Testing a local energy checked on a grid for a quartic single well

(a) A particle on the line has H = −d²/dx² + V with V = x⁴/2 − x/4 (ħ²/2m = 1). E₀ is its lowest energy. Let C be the least value of Hξ/ξ at x = −2, −1, 0, 1 and 2, where ξ > 0 has −ξ′/ξ = 2x/3 − 1/6. Prove or refute the claim E₀ ≥ C.
(b) As in (a), with V = x⁴/2 − 2x and −ξ′/ξ = 3x²/4 − 1/2.

Bounds are rounded outwards (lower ones down, upper ones up), energy variances are rounded up, and in the proof C is rounded towards E₀. Gaps and percentages come from the rounded numbers as printed.

(a) The local energy is x⁴/2 − x/4 + 2/3 − (4x²/9 − 2x/9 + 1/36) = x⁴/2 − 4x²/9 − x/36 + 23/36, with the values
  x = −2: 8 − 16/9 + 1/18 + 23/36 = 83/12
  x = −1: 1/2 − 4/9 + 1/36 + 23/36 = 13/18
  x = 0: 23/36
  x = 1: 1/2 − 4/9 − 1/36 + 23/36 = 2/3
  x = 2: 8 − 16/9 − 1/18 + 23/36 = 245/36
so C = 23/36 < 0.639. But at x = 1/2 it is 1/32 − 1/9 − 1/72 + 23/36 = 157/288, which is lower, so Barta's inequality with ξ does not give C.

Let E₁ be the next level. The harmonic potential V₀ = x² − x/4 has levels eₙ = (2n + 1) − 1/64. Since
  V − V₀ + 1/2 = x⁴/2 − x² + 1/2 = (1/2)(x² − 1)² ≥ 0
min–max gives E₁ ≥ 191/64 − 1/2 = 159/64 > 12/5. If E₁ ≥ ρ, then (H − E₀)(H − ρ) ≥ 0, so a state of mean energy η < ρ and variance σ² gives Temple's bounds η − σ²/(ρ − η) ≤ E₀ ≤ η.

For ψ = φ = e^(−5x²/8), (H − 1)ψ = (x⁴/2 − 25x²/16 − x/4 + 1/4)φ. Averaging over the normalized φ², x is Gaussian with mean 0 and variance 2/5, so ⟨x⟩ = 0, ⟨x²⟩ = 2/5, ⟨x³⟩ = 0, ⟨x⁴⟩ = 12/25, ⟨x⁵⟩ = 0, ⟨x⁶⟩ = 24/25 and ⟨x⁸⟩ = 336/125. Then
  (ψ, (H − 1)ψ) = ⟨x⁴/2 − 25x²/16 − x/4 + 1/4⟩ = 6/25 − 5/8 + 1/4 = −27/200
  ‖(H − 1)ψ‖² = ⟨x⁸/4 − 25x⁶/16 − x⁵/4 + 689x⁴/256 + 25x³/32 − 23x²/32 − x/8 + 1/16⟩ = 84/125 − 3/2 + 2067/1600 − 23/80 + 1/16 = 1911/8000
so η = 1 − 27/200 = 173/200 and σ² = 1911/8000 − (27/200)² < 0.221. Thus E₀ ≥ 173/200 − 0.221/(12/5 − 173/200) = 44271/61400 > 0.721. That exceeds C, so the claim is true here.

So 0.721 ≤ E₀ ≤ 0.865, a gap of 16% of the zero-point energy (0.922). Numerically (uncertified) E₀ ≈ 0.8286. On the same scale the lower bound misses it by 12%, and the upper by 3.9%. C ≈ 0.6389 lies below the numerical E₀ by 21% of that scale.

(b) The local energy is x⁴/2 − 2x + 3x/2 − (9x⁴/16 − 3x²/4 + 1/4) = −x⁴/16 + 3x²/4 − x/2 − 1/4, with the values
  x = −2: −1 + 3 + 1 − 1/4 = 11/4
  x = −1: −1/16 + 3/4 + 1/2 − 1/4 = 15/16
  x = 0: −1/4
  x = 1: −1/16 + 3/4 − 1/2 − 1/4 = −1/16
  x = 2: −1 + 3 − 1 − 1/4 = 3/4
so C = −1/4 = −0.25. But at x = −5 it is −625/16 + 75/4 + 5/2 − 1/4 = −289/16, which is lower, so Barta's inequality with ξ does not give C.

For real W(x), integrating ‖ψ′ + Wψ‖² by parts gives H = A†A + U, with A = d/dx + W and U = V + W′ − W². As A†A ≥ 0, E₀ ≥ inf U, and a number lies under U if the difference can be written with no negative term. With W = kx² + bx + a, U = (1/2 − k²)x⁴ − 2bkx³ − (2ak + b²)x² + (−2ab + 2k − 2)x + b − a², and inf U is largest near a = −0.794, b = 0.630 and k = 0.500. For W = x²/2 + 2x/3 − 5/6,
  W′ = x + 2/3 and W² = x⁴/4 + 2x³/3 − 7x²/18 − 10x/9 + 25/36
  U = x⁴/4 − 2x³/3 + 7x²/18 + x/9 − 1/36
  U + 1/25 = x⁴/4 − 2x³/3 + 7x²/18 + x/9 + 11/900 = (1/4)(x² − 4x/3 − 1/6)² + x²/36 + 19/3600 ≥ 0
so E₀ ≥ −1/25 = −0.04. That exceeds C, so the claim is true here.

Upper bound. The mean energy of any trial state is at least E₀. Take ψ = φ = e^(−3(x − 2/3)²/4), so that ψ′/φ = 1 − 3x/2. Averaging over the normalized φ², x is Gaussian with mean 2/3 and variance 1/3, so ⟨x⟩ = 2/3, ⟨x²⟩ = 7/9 and ⟨x⁴⟩ = 115/81. Then
  kinetic = ⟨9x²/4 − 3x + 1⟩ = 7/4 − 2 + 1 = 3/4
  potential = ⟨x⁴/2 − 2x⟩ = 115/162 − 4/3 = −101/162
and E₀ ≤ 3/4 − 101/162 = 41/324 < 0.127.

A more flexible state does better. Take ψ = (1 − x/3)φ with φ = e^(−5(x − 1)²/8), so that ψ′/φ = 5x²/12 − 5x/3 + 11/12. Averaging over the normalized φ², x is Gaussian with mean 1 and variance 2/5, so ⟨x⟩ = 1, ⟨x²⟩ = 7/5, ⟨x³⟩ = 11/5, ⟨x⁴⟩ = 97/25, ⟨x⁵⟩ = 37/5 and ⟨x⁶⟩ = 379/25. Then
  norm = ⟨x²/9 − 2x/3 + 1⟩ = 7/45 − 2/3 + 1 = 22/45
  kinetic = ⟨25x⁴/144 − 25x³/18 + 85x²/24 − 55x/18 + 121/144⟩ = 97/144 − 55/18 + 119/24 − 55/18 + 121/144 = 13/36
  potential = ⟨x⁶/18 − x⁵/3 + x⁴/2 − 2x³/9 + 4x²/3 − 2x⟩ = 379/450 − 37/15 + 97/50 − 22/45 + 28/15 − 2 = −23/75
and E₀ ≤ (13/36 − 23/75)/(22/45) = 49/440 < 0.112.

So −0.040 ≤ E₀ ≤ 0.112, a gap of 9.6% of the zero-point energy (1.59). Numerically (uncertified) E₀ ≈ 0.0859. On the same scale the lower bound misses it by 7.9%, and the upper bounds 0.127 and 0.112 by 2.6% and 1.6%. C = −0.25 lies below the numerical E₀ by 21% of that scale.